Relaxation rate of a birth–death process with self-repressed production

A count n = 0, 1, 2, … rises by one at rate b(n) = 20/(n + 4) (self-repressed production) and falls by one at rate d(n) = 0.25n + 2 min(n, 4) (decay + service). Bound the generator's gap Δ, with no cut-off on n.

Bounds are rounded outwards (lower ones down, upper ones up), and the constant B in Hardy's inequality is rounded up. Percentages come from the printed bounds.

For any observable f, the differences f(n+1) − f(n) decay under a tridiagonal matrix whose row n is −d(n), a(n) = b(n) + d(n+1), −b(n+1). Constants drop out, so its lowest level is Δ. A positive trial vector with successive ratios v(n) gives Chen's Barta-type bound Δ ≥ inf κ(n), κ = a(n) − d(n)/v(n−1) − b(n+1)v(n).
With v = 1, κ = (n² + 9n + 100)/[4(n + 4)(n + 5)] for n ≥ 4, and runs 3.25, 35/12, 229/84, 73/28, 19/36, 17/36, …. Its infimum is the limit n → ∞, so Δ ≥ 1/4.
With v = 4/3, κ = (3n³ + 135n² + 712n + 1840)/[48(n + 4)(n + 5)] for n ≥ 4, and runs 23/12, 2.37, 2.90, 3.46, 55/27, 2.12, …. Its least value is at n = 0, so Δ ≥ 23/12.

From π(n+1)/π(n) = b(n)/d(n+1), the equilibrium π runs 0.152, 0.337, 0.300, 0.148, 0.047, 0.013, 0.0030, …, with median 2. Hardy's inequality gives Δ ≥ 1/(4B), where B is the largest product of a tail's probability and the resistance Σ1/(πb) between it and the median. From the unrounded π, the largest on each side are 0.489 × 0.741 for n ≤ 1 and 0.0634 × 3.37 for n ≥ 4. So Δ ≥ 1/(4 × 0.363) ≥ 0.688.

To force κ ≥ x, take p(n) = b(n+1)v(n) from the pivots p(n) = a(n) − x − b(n)d(n)/p(n−1):
n | b | d | a | p at x = 2.63, rounded down | at 2.64, up
0 | 5 | 0 | 7.25 | 4.62 | 4.61
1 | 4 | 2.25 | 8.5 | 3.92 | 3.91
2 | 10/3 | 4.5 | 121/12 | 3.62 | 3.61
3 | 20/7 | 6.75 | 83/7 | 3.89 | 3.88
4 | 2.5 | 9 | 11.75 | 3.33 | 3.32
5 | 20/9 | 9.25 | 211/18 | 2.91 | 2.9
6 | 2 | 9.5 | 11.75 | 2.59 | 2.56
7 | 20/11 | 9.75 | 130/11 | 2.34 | 2.26
8 | 5/3 | 10 | 143/12 | 2.16 | 1.91
9 | 20/13 | 10.25 | 313/26 | – | 1.15
10 | 10/7 | 10.5 | 341/28 | – | −3.5
As p(8) ≥ (7/5)b(9), continue with v = 7/5. Then κ(9 + j) − 2.63 ≥ (25j³ + 867j² + 6934j + 5544)/[350(j + 13)(j + 14)] ≥ 0, so Δ ≥ 2.63. The pivot −3.5 shows that a finite block has a level at or below 2.64, so Δ ≤ 2.64.

The same two tests, with x optimized:
pivots kept | tail v | Δ ≥ | Δ ≤ | width over the best upper bound | seconds
2 | 11/8 | 2.14 | 4.82 | 102% | 0.1
4 | 13/8 | 2.595 | 3.14 | 21% | 0.07
6 | 3/2 | 2.6293 | 2.75 | 4.6% | 0.07
7 | 13/9 | 2.6342 | 2.680 | 1.7% | 0.07
9 | 7/5 | 2.63523 | 2.6404 | 0.20% | 0.06
11 | 11/8 | 2.63537 | 2.63571 | 0.013% | 0.06
13 | 4/3 | 2.63538 | 2.63540 | <0.001% | 0.08

So 2.63538 ≤ Δ ≤ 2.63540, a width of under 0.001% of the upper bound. Hardy reaches 26% of that bound, and v = 4/3 reaches 73%. The test function n has ⟨b⟩/Var n ≈ 3.68/1.34, about 1.04 times that bound (uncertified).